When do the charges 1 and −1 bind the state (0,2,3)?

An electron in ℝ³ has H = −½Δ − 1/r_A + 1/r_B in atomic units, with A and B fixed R apart. In ξ = (r_A+r_B)/R and η = (r_B−r_A)/R, that state has axial angular momentum m = 3, no node in ξ and 2 nodes in η. We enclose the critical distance R* beyond which its energy E is negative.

Bounds are rounded outwards (lower ones down, upper ones up). Gaps and percentages come from the printed bounds, and the last table's shares are rounded down.

Far apart it is A's n = 6 parabolic state with n₁ = 0 and n₂ = 2, and E ≈ −1/72 + 1/R + 18/R², whose first two terms cancel at R = 72. By scaling, a level once bound stays so as R grows. At zero energy, 2r_Ar_B·H splits into X = −∂(ξ²−1)∂ + 9/(ξ²−1) and Y = −∂(1−η²)∂ + 9/(1−η²) − 2Rη. X is the hyperbolic plane's Laplacian, with the spectrum [¼, ∞). So there are infinitely many levels with 2 η nodes if Y's third eigenvalue β is under −¼, and none otherwise.
On series Σ (2l+1)uₗPₗ⁽³⁾(η) of associated Legendre functions, Y has the form Σ C(l+3,6)[(2l+1)(l²+l−2R)uₗ² + 2R(l+4)(uₗ−uₗ₊₁)²], C being a binomial. Dropping squares lowers every eigenvalue, setting coefficients to zero raises it, and the negative pivots of Gaussian elimination count a form's negative eigenvalues. Forms are shown rounded, but their pivots come from the exact ones.

Take R = 58, and drop the squares that reach l ≥ 13. Y + 0.25 leaves a tail ≥ 66.2 and this matrix:
l | diagonal | to l+1 | pivot
3 | 85.75 | −812 | 85.8
4 | 1276 | −6496 | −6413
5 | 9317 | −29232 | 15897
6 | 46137 | −97440 | −7617
7 | 177188 | −267960 | 1.42×10⁶
8 | 567452 | −643104 | 517017
9 | 1584429 | −1393392 | 784489
10 | 3972969 | −2786784 | 1.50×10⁶
11 | 9.134×10⁶ | −5225220 | 3.95×10⁶
12 | 1.026×10⁷ | – | 3.35×10⁶
With 2 negative pivots, β ≥ −0.25, so R* ≥ 58.

Take R = 60, and zero the coefficients with l ≥ 13. Y + 0.25 leaves this matrix:
l | diagonal | to l+1 | pivot
3 | 85.75 | −840 | 85.8
4 | 1276 | −6720 | −6953
5 | 9317 | −30240 | 15812
6 | 46137 | −100800 | −11696
7 | 177188 | −277200 | 1.05×10⁶
8 | 567452 | −665280 | 493984
9 | 1584429 | −1441440 | 688453
10 | 3972969 | −2882880 | 954972
11 | 9.134×10⁶ | −5405400 | 431507
12 | 1.955×10⁷ | – | −4.82×10⁷
With 3 negative pivots, β < −0.25, so R* < 60.

With R tuned, longer cuts close in on R*:
Legendre terms | R* ≥ | R* < | gap/R* | time
4 | 28.1 | none | – | 3 ms
6 | 45 | 104 | 99% | 3 ms
8 | 51.7 | 62.4 | 18% | 4 ms
10 | 58.94 | 59.63 | 1.2% | 4 ms
12 | 59.5256 | 59.5317 | 0.010% | 5 ms
14 | 59.530855 | 59.530874 | 3.2×10⁻⁵% | 5 ms
The estimate 72 was 21% too large. Only the dipole moment matters, so for any pair ±q its critical value is between 151.3 and 151.4 debye, at 2.541746 debye to the atomic unit.

Past 59.5, separation at E < 0 encloses the energy:
R | E | share of −1/72, at least | large-R series
65 | [−8.76×10⁻⁵, −8.75×10⁻⁵] | 0.63% | 0.00576
77 | [−0.000976, −0.000975] | 7.0% | 0.00213
95 | [−0.00277, −0.00276] | 19% | −0.00137
120 | [−0.00488, −0.00487] | 35% | −0.00431
180 | [−0.00790, −0.00789] | 56% | −0.00778
300 | [−0.0104, −0.0103] | 74% | −0.0104